Ground state of a quantum graph with three independent loops and five Dirichlet ends

The wires are AB, AC, AD, BC, BE, CI, DI, EF, FG, GH, HI, DO, EO, FO, GO, HO of length 1. On each, the Hamiltonian is −d²/dx². At an end marked O, ψ = 0. At the vertices A to I, ψ is continuous and its outgoing slopes add up to zero. Bound the lowest level λ₁.

Bounds are rounded outwards (lower ones down, upper ones up), and the tabulated energies are rounded up. Gaps come from the printed bounds.

The total length is 16, and every point has two routes to O that share no wire, so rearrangement onto an interval gives λ₁ ≥ π²/256 ≥ 0.0385.

The torsion function w solves −w″ = 1. Its vertex values, named after the vertices, obey Σ(own − neighbour's)/ℓ = Σℓ/2, summed over a vertex's wires, of lengths ℓ:

6A − 2B − 2C − 2D = 3
−2A + 6B − 2C − 2E = 3
−2A − 2B + 6C − 2I = 3
−2A + 6D − 2I = 3
−2B + 6E − 2F = 3
−2E + 6F − 2G = 3
−2F + 6G − 2H = 3
−2G + 6H − 2I = 3
−2C − 2D − 2H + 6I = 3

So (A, B, C, D, E, F, G, H, I) = (609, 585, 630, 435, 339, 255, 249, 315, 519)/118.

wire | ℓ | w, with x from the first end | maximum | ∫w | ∫w²
AB | 1 | 609/118 + 35x/118 − x²/2 | 5.205 at x = 35/118 | 5.1427 | 26.452
AC | 1 | 609/118 + 40x/59 − x²/2 | 5.391 at x = 40/59 | 16/3 | 28.448
AD | 1 | 609/118 − 115x/118 − x²/2 | 5.161 at A | 4.5071 | 20.496
BC | 1 | 585/118 + 52x/59 − x²/2 | 5.346 at x = 52/59 | 5.2316 | 27.384
BE | 1 | 585/118 − 187x/118 − x²/2 | 4.958 at B | 3.9986 | 16.352
CI | 1 | 315/59 − 26x/59 − x²/2 | 5.339 at C | 4.9520 | 24.597
DI | 1 | 435/118 + 143x/118 − x²/2 | 4.398 at I | 4.1257 | 17.065
EF | 1 | 339/118 − 25x/118 − x²/2 | 2.873 at E | 2.6003 | 6.805
FG | 1 | 255/118 + 53x/118 − x²/2 | 2.262 at x = 53/118 | 2.2189 | 4.925
GH | 1 | 249/118 + 125x/118 − x²/2 | 2.669 at H | 2.4732 | 6.144
HI | 1 | 315/118 + 263x/118 − x²/2 | 4.398 at I | 3.6172 | 13.335
DO | 1 | 435/118 − 188x/59 − x²/2 | 3.686 at D | 1.9266 | 4.845
EO | 1 | 339/118 − 140x/59 − x²/2 | 2.873 at E | 1.5198 | 2.999
FO | 1 | 255/118 − 98x/59 − x²/2 | 2.161 at F | 1.1638 | 1.745
GO | 1 | 249/118 − 95x/59 − x²/2 | 2.110 at G | 1.1384 | 1.668
HO | 1 | 315/118 − 128x/59 − x²/2 | 2.669 at H | 1.4181 | 2.606

For a positive function, the least value of −w″/w is a lower bound (Barta), so λ₁ ≥ 1/max w ≥ 0.1854. As a trial state, w gives λ₁ ≤ ∫w/∫w² ≈ 51.367/205.87, at most 0.2496.

Grounding one more vertex (ψ = 0 there) gives a lowest level of at most λ₂. The new torsion function peaks at 2.042 for A, 2.337 for B, 13/8 for C, 3.213 for D, 4.103 for E, 4.884 for F, 4.944 for G, 4.403 for H and 2.905 for I. With C grounded it has A = 3/2, B = 3/2, D = 3/2, E = 3/2, F = 3/2, G = 3/2, H = 3/2, I = 3/2 and peaks on AB, on AD, on BE, on DI, on EF, on FG, on GH and on HI, so Barta gives λ₂ ≥ 0.615.

With more digits, the energy of w is 51.3672/205.868 ≈ 0.24952, and its variance is 16/205.868 − 0.24952² ≈ 0.01546. Temple's bound is 0.24952 − 0.01546/(0.615 − 0.24952), so λ₁ ≥ 0.2072, above Barta's 0.1854. Each further step solves −v″ = w and replaces w by v. The table gives its energy and variance, and Temple's bound both with λ₂ ≥ 0.615 and with λ₂ ≥ 1.01, which an exact count of levels proves.

step | upper | variance | lower, with 0.615 | with 1.01 | smaller gap/upper | time so far
1 | 0.24952 | 0.01546 | 0.2072 | 0.2291 | 8.2% | <1 ms
2 | 0.239631 | 0.000427 | 0.23849 | 0.23907 | 0.23% | 2 ms
3 | 0.2391203 | 2.31×10⁻⁵ | 0.239058 | 0.239090 | 0.013% | 4 ms
4 | 0.2390922 | 1.3×10⁻⁶ | 0.2390887 | 0.2390905 | 0.00071% | 6 ms